Spin-polarized electrons in the n = 1 Landau level at ν = 2/3 with Coulomb repulsion: bounds in the thermodynamic limit

Spin-polarized electrons are restricted to the n = 1 Landau level of the infinite plane, at filling ν = 2/3. In units of the magnetic length ℓ and e²/ℓ, the potential's Fourier transform is 2πf(q)/q with f = 1, the level's form factor is F(q) exp(−q²/4) with F = 1 − (1/2) q², and a uniform background cancels the q = 0 term. Bound e, the least energy per particle of a translation-invariant state.

Bounds are rounded outwards (lower ones down, upper ones up). Gaps come from the printed numbers.

A full level has the exchange energy −X, with X = ½∫ f F² exp(−q²/2) dq ≈ 0.47000 (rounded up), and uniform Hartree–Fock has e₀ = −νX ≈ −0.3133. Fourier components b_G of the local filling add Σ b_G² U(G)/(2ν), where U is the direct minus the exchange potential. These periodic states (the crystals are triangular), averaged over translations, bound e from above. Each shows its first shells with |b_G| > 0.002, with U at the unrounded G, and r collects the other shells and the rounding.
Stripes of wave number 1.25, G ≈ 1.25, 2.50, 5.00: e₀ + (3/4)·[2·0.276²·(−0.516) + 2·0.138²·(−0.408) + 2·0.069²·(−0.216) + r] ≤ −0.386, with r ≈ −0.001.
Hole crystal, G ≈ 1.56, 2.69, 3.11: e₀ + (3/4)·[6·0.182²·(−0.489) + 6·0.055²·(−0.401) + 6·0.029²·(−0.372) + r] ≤ −0.3932, with r ≈ −0.0002.
Two-hole bubbles, G ≈ 1.10, 1.90, 2.20: e₀ + (3/4)·[6·0.172²·(−0.494) + 6·0.013²·(−0.442) + 6·0.021²·(−0.420) + r] ≤ −0.3913, with r ≈ −0.0148.
Three-hole bubbles, G ≈ 0.90, 1.56, 1.80: e₀ + (3/4)·[6·0.170²·(−0.378) + 6·0.006²·(−0.489) + 6·0.027²·(−0.454) + r] ≤ −0.375, with r ≈ −0.015.

The pair projector on relative angular momentum m has the Fourier transform 4π L_m(q²) exp(−q²/2), with Laguerre's L_m. A positive-definite interaction costs at least its Hartree energy less its self-energy, which for that projector is ν − (−1)^m per particle. Pairs with even m don't occur, so their energies can be changed freely, and the others can be lowered. So add any pair energies w_m with w_m ≤ 0 for odd m and P(q) = f F² + 2q Σ w_m L_m(q²) ≥ 0 for q ≥ 0. As hole pairs can't be negative, the number of pairs per particle at each odd m is also at least 2(2ν − 1)/ν = 1. Then e ≥ −X − (1/3) Σ_even w_m + (2/3) Σ_odd w_m.
With w₀, …, w₄ = −0.0995, 0, −0.0966, −0.0128, 0.0001, Σ w_m L_m(x) = −0.2088 + 0.2312 x − 0.1344 x²/2! + 0.0124 x³/3! + 0.0001 x⁴/4!, at x = q². An exact root count shows P ≥ 0, with local minima of 0.00014 at q ≈ 1.49 and 0.020 at q ≈ 2.94. So e ≥ −0.47 + (−1/3)·(−0.196) + (2/3)·(−0.0128) ≥ −0.4132.

The table gives the best such bound, with w_m to six places, as more m are used, so its rows are separate certificates that can beat the more coarsely rounded working above. It also describes the dual optimum (uncertified): the rings where P = 0, which carry all its structure factor, and its pairs per particle in each channel, which would be 4/3 without correlations.
m ≤ | e ≥ | gap | first rings, q | pairs, m = 1, 3, … | time
0 | −0.4700 | 96% | – | – | 60 ms
2 | −0.4700 | 96% | – | – | 0.1 s
4 | −0.4131 | 25% | 1.50, 2.96 | 1.07, 1.00 | 0.3 s
6 | −0.4125 | 24% | 1.57, 2.98, 3.55 | 1.01, 1.00, 2.45 | 0.2 s
8 | −0.4125 | 24% | 1.57, 2.98, 3.55 | 1.01, 1.00, 2.44, 1.47 | 0.3 s
12 | −0.4124 | 24% | 1.55, 2.76, 3.30 | 1.02, 1.00, 2.33, 1.25 | 0.4 s
20 | −0.4123 | 24% | 1.53, 2.38, 2.93 | 1.03, 1.00, 2.26, 1.32 | 0.5 s
32 | −0.4123 | 24% | 1.52, 2.38, 2.66 | 1.03, 1.00, 2.23, 1.36 | 0.9 s
So −0.4123 ≤ e ≤ −0.3932, with the lower bound from the row m ≤ 20, whose own certificate isn't printed. Gaps are shares of e₀ − (−0.3932) = 0.0799, and include the trial state's error.

Other fillings, with m ≤ 20:
ν | e ≥ | e ≤ | best state tried
1/6 | −0.2883 | −0.2745 | electron crystal
1/4 | −0.3307 | −0.3025 | electron crystal
1/3 | −0.3545 | −0.3164 | electron crystal
2/5 | −0.3691 | −0.3322 | two-electron bubbles
1/2 | −0.3896 | −0.3533 | two-electron bubbles